Quantum Max Cut on a graph with 8 vertices and 11 edges

On 8 qubits, hᵢⱼ = (1 − SWAPᵢⱼ)/2 projects on a singlet. Bound the top eigenvalue λ of Σ hᵢⱼ over the 11 edges 1–2, 1–6, 2–3, 3–4, 3–5, 4–5, 4–6, 5–6, 6–7, 6–8, 7–8.

Bounds are rounded outwards (lower ones down, upper ones up). Percentages come from the printed bounds, and the share of λ that the matching achieves is rounded down.

Any state's score bounds λ from below. A maximum cut, {1,2,4,5,7,8} | {3,6}, misses 1–2, 4–5, 7–8, and scores 8/2 as a product state. Singlets on the matching 1–2, 3–5, 4–6, 7–8 leave 1/4 on the other edges, and score 4 + 7/4 = 5.75.

From above, a star of d edges has Σh ≤ (d+1)/2, so the positive parts of 2⟨h⟩ − 1 form a fractional matching. Its dual, yᵢ + yⱼ ≥ 1 with y = 1/2 on every vertex, gives λ ≤ (11 + 4)/2 = 7.5.

Squares of Hermitian operators are nonnegative, and expand by h² = h and {hᵢⱼ, hᵢₖ} = (hᵢⱼ + hᵢₖ − hⱼₖ)/2.
  (6 − 5h₁₂ − 3h₂₃)² = 36 − 27.5h₁₂ − 19.5h₂₃ − 7.5h₁₃, weight 8
  (7 − 3h₂₃ − 4(h₃₄ + h₃₅))² = 49 − 21h₂₃ − 26(h₃₄ + h₃₅) − 6(h₂₄ + h₂₅) − 8h₄₅, weight 3
  (2 − (h₁₆ + h₄₆ + h₅₆))² = 4 − 2(h₁₆ + h₄₆ + h₅₆) − 0.5(h₁₄ + h₁₅ + h₄₅), weight 111
  (3 − 2(h₃₄ + h₃₅ + h₄₅))² = 9 − 6(h₃₄ + h₃₅ + h₄₅), weight 24
  (3 − 2(h₆₇ + h₆₈ + h₇₈))² = 9 − 6(h₆₇ + h₆₈ + h₇₈), weight 37
The weighted sum is ≥ 0, with constant 8×36 + 3×49 + 111×4 + 24×9 + 37×9 = 1428. Dropping non-edges, each coefficient of −h should reach 222:
  1–2: 8×27.5 = 220, short by 2
  1–6: 111×2 = 222
  2–3: 8×19.5 + 3×21 = 219, short by 3
  3–4, 3–5: 3×26 + 24×6 = 222
  4–5: 3×8 + 111×0.5 + 24×6 = 223.5
  4–6, 5–6: 111×2 = 222
  6–7, 6–8: 37×6 = 222
  7–8: 37×6 = 222
Since h ≤ 1, λ ≤ (1428 + 5)/222 < 6.4550.

Diagonalization certifies 6.08113 ≤ λ ≤ 6.08114. Measured from the lower end, the stars are 23% off and these squares 6.1%. At level k of a hierarchy, a semidefinite program finds the best sum of squares of degree-k polynomials in Paulis or swaps:
  Pauli level 1 (17 moments): λ ≤ 7.4964, 23% off
  swap level 1 (104 moments): λ ≤ 6.1082, 0.45% off
  Pauli level 2 (104 moments): λ ≤ 6.08128, 0.0025% off
  swap level 1 plus products of two edges (187 moments, 0.1 s): λ ≤ 6.08114, <0.001% off

Uncertified ⟨h⟩ at swap level 1 (in brackets, the top eigenstate), for one edge of each symmetry class: 0.89 (0.97) on 1–2, 0.44 (0.33) on 1–6, 0.44 (0.33) on 2–3, 0.67 (0.74) on 3–4, 0.15 (0.00) on 4–5, 0.67 (0.74) on 4–6, 0.25 (0.25) on 6–7, 1.00 (1.00) on 7–8. Summed before rounding, the relaxation puts 4.608 on 1–2, 1–6, 2–3, 3–4, 3–5, 4–5, 4–6, 5–6, whose top eigenvalue is ≈ 4.581. That constraint alone gives 6.08114, closing over 99% of the gap.

Total spin 4 scores 0. For each lower total spin S, the top eigenvalue, and its bound from swap level 1 with ⟨hS²⟩ = S(S+1)⟨h⟩ imposed:
  S = 3, irrep [7,1], dimension 8 − 1 = 7: 3.094; bound 3.094
  S = 2, irrep [6,2], dimension 28 − 8 = 20: 5.030; bound 5.046
  S = 1, irrep [5,3], dimension 56 − 28 = 28: x/2 ≈ 5.539, where x⁴ − 32x³ + 374x² − 1888x + 3461 = 0; bound 5.790
  S = 0, irrep [4,4], dimension 70 − 56 = 14: x/2 ≈ 6.081, where x² − 18x + 71 = 0; bound 6.088
Only S = 0 has a bound reaching λ.

By the printed squares alone, the matching achieves 5.75/6.4550 ≥ 89.0% of λ.